A lower bound from overlapping impurity models for a C₁₈H₁₀ hydrocarbon with two squares and three hexagons in the Hubbard model

The molecule is C₁₈H₁₀, with the SMILES C1=CC=C2C(=C1)C1=CC=CC=C1C1=C2C2=C1C=C2. Its 18 carbons, numbered in that order, have one π orbital each, and the 22 bonds are 1–2–3–4–5–6, 7–8–…–18, 1–6, 4–14, 5–7, 7–12, 13–16 and 15–18. The Hamiltonian is H = −t Σ hᵢⱼ + U Σ nᵢ↑nᵢ↓, where hᵢⱼ = Σσ (c†ᵢσ cⱼσ + h.c.) hops along a bond. Here t = 1 and U = 1, so energies are in units of t.

We bound E₀, the lowest energy of this finite lattice model with 18 π electrons, by writing H as small impurity models plus free electrons.

Bounds are rounded outwards (lower ones down, upper ones up). Gaps and their percentages come from the printed numbers.

The Hückel levels are ±2.672, ±2.194, ±1.961, ±1.378, ±1.295, ±1.194, ±0.790, ±0.701 and ±0.295, so 18 free electrons close a shell below a gap of 0.590. The best determinant found gives −20.458 and a matrix-product state of bond dimension 320 gives E₀ ≤ −20.753. The difference, 0.295, serves as the correlation energy.

Let P be the spin-summed density matrix of free electrons at a temperature τ. For τ = 0.3, the best of seven tried for single atoms, the chemical potential is 0.00 and the occupations, each rounded from its full value, are over 1.99 (×3), 1.98, 1.97, 1.96, 1.87, 1.82, 1.46, 0.54, 0.18, 0.13, 0.04, 0.03, 0.02 and under 0.01 (×3). In P, atom i is tied to just one other orbital, its bath fᵢ ∝ Σ Pᵢⱼcⱼ over j ≠ i. Since n↑n↓ = 0.5(n − 1)² + 0.5(n − 1), we take from H, for each atom, the two-orbital piece 0.5(nᵢ − 1)² − vΣσ(c†ᵢσfᵢσ + h.c.), with fᵢ normalized. What remains has no interaction, and the lowest energies of all the parts add up to a lower bound, although the fᵢ overlap. A piece's lowest energy is 0.25 − √(0.0625 + 4v²). Below, fᵢ is row i of 100P, rounded and without its smallest entries, for the first of the equivalent atoms; v is tuned; and the slack is the piece's mean in the symmetry-averaged trial state less its bound.

atoms | fᵢ ∝ | v | energy ≥ | slack
1, 9 | 66c₆ + 62c₂ − 23c₄ − 8c₇ + 6c₁₃ + 5c₁₅ − 5c₁₇ + 3c₉ | 0.37 | −0.5311 | 0.023
2, 10 | 66c₃ + 62c₁ − 23c₅ − 9c₁₄ + 7c₈ + 7c₁₂ − 4c₁₀ | 0.39 | −0.5691 | 0.020
3, 11 | 66c₂ + 57c₄ − 27c₆ − 11c₁₅ + 9c₁₇ − 7c₁₃ + 3c₁₁ | 0.43 | −0.6457 | 0.018
4, 12 | 57c₃ + 51c₅ + 48c₁₄ − 23c₁ − 13c₁₂ − 10c₁₆ − 9c₈ + 7c₁₀ − 3c₁₈ | 0.42 | −0.6265 | 0.026
5, 7 | 58c₆ + 51c₄ + 45c₇ − 23c₂ − 13c₁₃ − 8c₉ + 8c₁₇ − 6c₁₅ | 0.35 | −0.4934 | 0.030
6, 8 | 66c₁ + 58c₅ − 27c₃ − 12c₈ − 9c₁₂ + 7c₁₀ + 4c₁₆ − 3c₁₄ | 0.41 | −0.6073 | 0.018
13, 14 | 51c₁₆ + 48c₁₂ + 46c₁₄ − 30c₁₈ − 13c₅ − 9c₁₀ − 7c₃ + 6c₁ − 3c₈ | 0.34 | −0.4745 | 0.036
15, 16 | 54c₁₈ + 51c₁₄ + 26c₁₆ − 11c₃ − 10c₁₂ − 6c₅ + 5c₁ + 4c₈ | 0.2 | −0.2217 | 0.060
17, 18 | 56c₁₈ + 54c₁₆ − 30c₁₄ + 9c₃ + 8c₅ − 5c₁ − 3c₁₂ | 0.27 | −0.3451 | 0.044

The 18 pieces add up to at least −9.0288. H's one-body matrix less theirs has eigenvalues e = ±1.988, ±1.455, ±1.125, ±0.626, ±0.505, ±0.406, ±0.056, ±0.049 and ±0.002, and the remainder is Σ e(n − 1) over those orbitals. With 18 electrons Σ e(n − 1) is at least −12.424, so E₀ ≥ −12.424 − 9.0288 = −21.4528. The 18 pieces' slacks add up to 0.550, which is 79% of the 0.6998 between this and the upper bound. The pieces take so much hopping that the gap at the Fermi level shrinks from 0.590 to almost nothing in the remainder.

With P unrounded, τ sets how far the baths reach. A piece can also be a bond with its baths (orthogonalized to it and each other), any one-body terms and tuned shares of U. Each bound is found and verified in about 0.1 s for atoms and 1 s for bonds, and gaps are shares of the correlation energy.

τ | neighbours' share of Σ Pᵢⱼ², i ≠ j | E₀ ≥ from 18 atoms | gap | E₀ ≥ from 22 bonds | gap
0.1 | 85% | −21.652 | 305% | −20.971 | 74%
0.2 | 87% | −21.491 | 250% | −21.029 | 94%
0.3 | 90% | −21.447 | 235% | −21.057 | 103%
0.5 | 94% | −21.610 | 291% | −21.091 | 115%
0.7 | 97% | −21.844 | 370% | −21.137 | 130%
1 | 99% | −22.070 | 446% | −21.203 | 153%
2 | 99.9% | −22.326 | 533% | −21.294 | 183%

Without baths, the bounds and gaps are −24.959 (1426%) for atoms, −23.848 (1049%) for bonds, −22.510 (596%) for triples and −21.632 (298%) for connected sets of four. At best, −20.971 ≤ E₀ ≤ −20.753. At other U, the best of those temperatures give:

U | best determinant | E₀ ≤ | τ | E₀ ≥ from atoms | gap | τ | E₀ ≥ from bonds | gap
2 | −16.033 | −17.171 | 0.5 | −18.846 | 147% | 0.7 | −17.846 | 59%
4 | −9.908 | −11.887 | 1 | −14.912 | 153% | 1 | −12.984 | 55%
8 | −5.343 | −6.812 | 2 | −9.853 | 207% | 2 | −7.777 | 66%